Model of an ion on sidebands of two modes with a Stark term: bounds on ⟨σz⟩

A doublet (σz = ±1, σ₊ = σ₋† = |↑⟩⟨↓|) couples to untruncated oscillators a and b. In units of a's quantum,
H = a†a + b†b + 0.1σz − 0.1σz a†a + 0.3(a²σ₊ + a†²σ₋) + 1.5(b†σ₊ + bσ₋).
Enclose ⟨σz⟩ in the lowest of the states that H connects to |0,0,↓⟩ (no quanta in a, none in b).

Bounds are rounded outwards (lower ones down, upper ones up), and pivots are rounded down. Widths come from the printed numbers.

a²σ₊ annihilates |0,0,↓⟩, and b†σ₊ and a†²σ₋ alternately generate |0,0,↓⟩, |0,1,↑⟩, |2,1,↓⟩, |2,2,↑⟩, |4,2,↓⟩, …. In this chain d(n) = ⟨n|H|n⟩ and β(n) = ⟨n−1|H|n⟩², counting sites from 0.
|2j,j,↓⟩: d(2j) = 2j + j − 0.1 + 0.1(2j) = 3.2j − 0.1, β(2j) = 0.09(2j)(2j−1).
|2j,j+1,↑⟩: d(2j+1) = 2j + (j+1) + 0.1 − 0.1(2j) = 2.8j + 1.1, β(2j+1) = 2.25(j+1).
Thus d = −0.1, 1.1, 3.1, 3.9, 6.3, 6.7, 9.5, 9.5, … and β = 0, 2.25, 0.18, 4.5, 1.08, 6.75, 2.7, 9, ….

The lowest state is a trial state for H + εσz, whose lowest level therefore obeys E(ε) ≤ E(0) + ε⟨σz⟩. So E(0) is needed from above, and E(±ε) from below. The state ψ = (100, −69, 9, −4) has Σψ² = 14858 and Σdψ² = −1000 + 5237.1 + 251.1 + 62.4 = 4550.6, and the links subtract 2(6900√2.25 + 621√0.18 + 36√4.5) ≥ 21379.6, so ⟨H⟩ ≤ (4550.6 − 21379.6)/14858 ≤ −1.1326. Its own value of σz, (−10000 + 4761 − 81 + 16)/14858 ≈ −0.357, is no bound.

For ε = 0.05, d(2j) = 3.2j − 0.15 and d(2j+1) = 2.8j + 1.15. For any weight q > 0, a link can lower the energy by at most qψ(n)² + (β/q)ψ(n−1)², by a completed square. So H ≥ diag R, with R(n) = d(n) − q(n) − β(n+1)/q(n+1) and q(0) = 0. The weights q(2j) = 1.5(2j) and q(2j+1) = 2(j+1) give
R(2j) = 3.2j − 0.15 − 1.5(2j) − 1.125 = 0.2j − 1.275,
R(2j+1) = 2.8j + 1.15 − 2(j+1) − 0.06(2j+1) = 0.68j − 0.91.
Beyond site 3, R(n) ≥ R(4) = −0.875 ≥ x = −1.1516, so there the pivots of H − x, eliminated inwards by p(n) = d(n) − x − β(n+1)/p(n+1), are at least q(n). From q(4) = 6, rounding down:
p(3): 5.1016 − 1.08/6 → 4.9216
p(2): 4.2016 − 4.5/4.9216 → 3.2872
p(1): 2.3016 − 0.18/3.2872 → 2.2468
p(0): 1.0016 − 2.25/2.2468 → 0.0001
All are positive, so E(0.05) ≥ −1.1516.

For ε = −0.05, d(2j) = 3.2j − 0.05 and d(2j+1) = 2.8j + 1.05. The same q gives R(2j) = 0.2j − 1.175 and R(2j+1) = 0.68j − 1.01. Beyond site 3, R(n) ≥ R(4) = −0.775 ≥ x = −1.1157, and from q(4) = 6:
p(3): 4.9657 − 1.08/6 → 4.7857
p(2): 4.2657 − 4.5/4.7857 → 3.3253
p(1): 2.1657 − 0.18/3.3253 → 2.1115
p(0): 1.0657 − 2.25/2.1115 → 0.0001
So E(−0.05) ≥ −1.1157.

Hence ⟨σz⟩ ≥ (−1.1516 + 1.1326)/0.05 = −0.38 and ⟨σz⟩ ≤ (−1.1326 + 1.1157)/0.05 = −0.338. With more digits in the energies:
last site kept | ε | lower | upper | width/range of σz
1 | ±0.1 | −0.58 | −0.13 | 0.23
1 | ±0.01 | −2.27 | 1.56 | 1.9
1 | ±0.001 | −19.5 | 18.8 | 19
3 | ±0.1 | −0.387 | −0.329 | 0.029
3 | ±0.01 | −0.379 | −0.338 | 0.021
3 | ±0.001 | −0.54 | −0.18 | 0.18
8 | ±0.1 | −0.386 | −0.331 | 0.028
8 | ±0.01 | −0.3615 | −0.3560 | 0.0028
8 | ±0.001 | −0.35905 | −0.35850 | 2.8e-4

The curvature −E″(0) ≈ 0.54 adds about 0.54|ε| to the width at small ε, while errors in the energies are divided by |ε|. From the row with last site 8 and ε = ±0.001, −0.35905 ≤ ⟨σz⟩ ≤ −0.35850.